Proving the ground-state spin of a triangle of two-orbital ions with seven electrons as the hopping varies

The cluster has six orbitals and seven electrons, with model parameters in eV:
- ions A, B and C: orbitals a and b at ε = 0, with b raised by 0.5; U = 3, J = 0.7
Each atom has Σ εᵢnᵢ + U Σ nᵢ↑nᵢ↓, plus Kanamori's (U − 5J/2)nᵢnⱼ − 2J Sᵢ·Sⱼ + J(c†ᵢ↑c†ᵢ↓cⱼ↓cⱼ↑ + h.c.) for each pair of its orbitals. The hopping −t Σσ (c†ᵢσ cⱼσ + h.c.) has t = 0.4 for A(a)–B(a), B(a)–C(a) and A(a)–C(a); t = 0.2 for A(b)–B(b), B(b)–C(b) and A(b)–C(b).

Let H(λ) be this Hamiltonian with every hopping multiplied by λ. E(S) is the finite model's lowest energy with seven electrons and total spin S. Which spin is lowest at each point of 1 ≤ λ ≤ 2.4?

Lower bounds are rounded down (after a tiny safety margin that can shift even round values), intervals where the spin is proved are rounded inwards, and those that contain a crossing outwards. Percentages come from the printed intervals.

Values on a grid prove nothing in between, but each E is a minimum of functions linear in λ, and so is concave. It therefore lies above the chord through any two lower bounds, between their points, and below the straight line ⟨H(λ)⟩ of any one trial state, whose slope is that state's hopping energy per unit λ. The lower bounds below come from verified Cholesky factorizations (the numbers of multiplets are 84 for S = 3/2 and six for S = 5/2; 0.1 s in all), and the lines from the lowest state at each point, rounded upwards.

λ | E(3/2) ≥ | line above E(3/2) | E(5/2) ≥ | line above E(5/2) | other spins ≥
1 | 8.0703 | 8.9148 − 0.8444λ | 7.9999 | 8.8001 − 0.7999λ | 8.2116
1.6 | 7.5288 | 9.0602 − 0.957λ | 7.5199 | 8.8001 − 0.7999λ | 7.7174
1.65 | 7.4807 | 9.074 − 0.9655λ | 7.4799 | 8.8001 − 0.7999λ | 7.6726
2.4 | 6.7130 | 9.2969 − 1.0765λ | 6.8799 | 8.8001 − 0.7999λ | 6.9463

The points were chosen one at a time, each near the middle of a long stretch that was still open. Using every interval's chords and the lines from its two ends, they decide this much:

point added | proved | share of the range left open
1 and 2.4 | S = 5/2 on (1, 1.41); S = 3/2 on (1.8, 2.4) | 28%
1.6 | S = 5/2 on (1, 1.638); S = 3/2 on (1.658, 2.4) | 1.4%
1.65 | S = 5/2 on (1, 1.6519); S = 3/2 on (1.6562, 2.4) | 0.31%

The sextet and the quartet cross somewhere in 1.6519 ≤ λ ≤ 1.6562. At λ = 1.65 their lines' slopes are −0.7999 and −0.9655, so raising λ favours the quartet.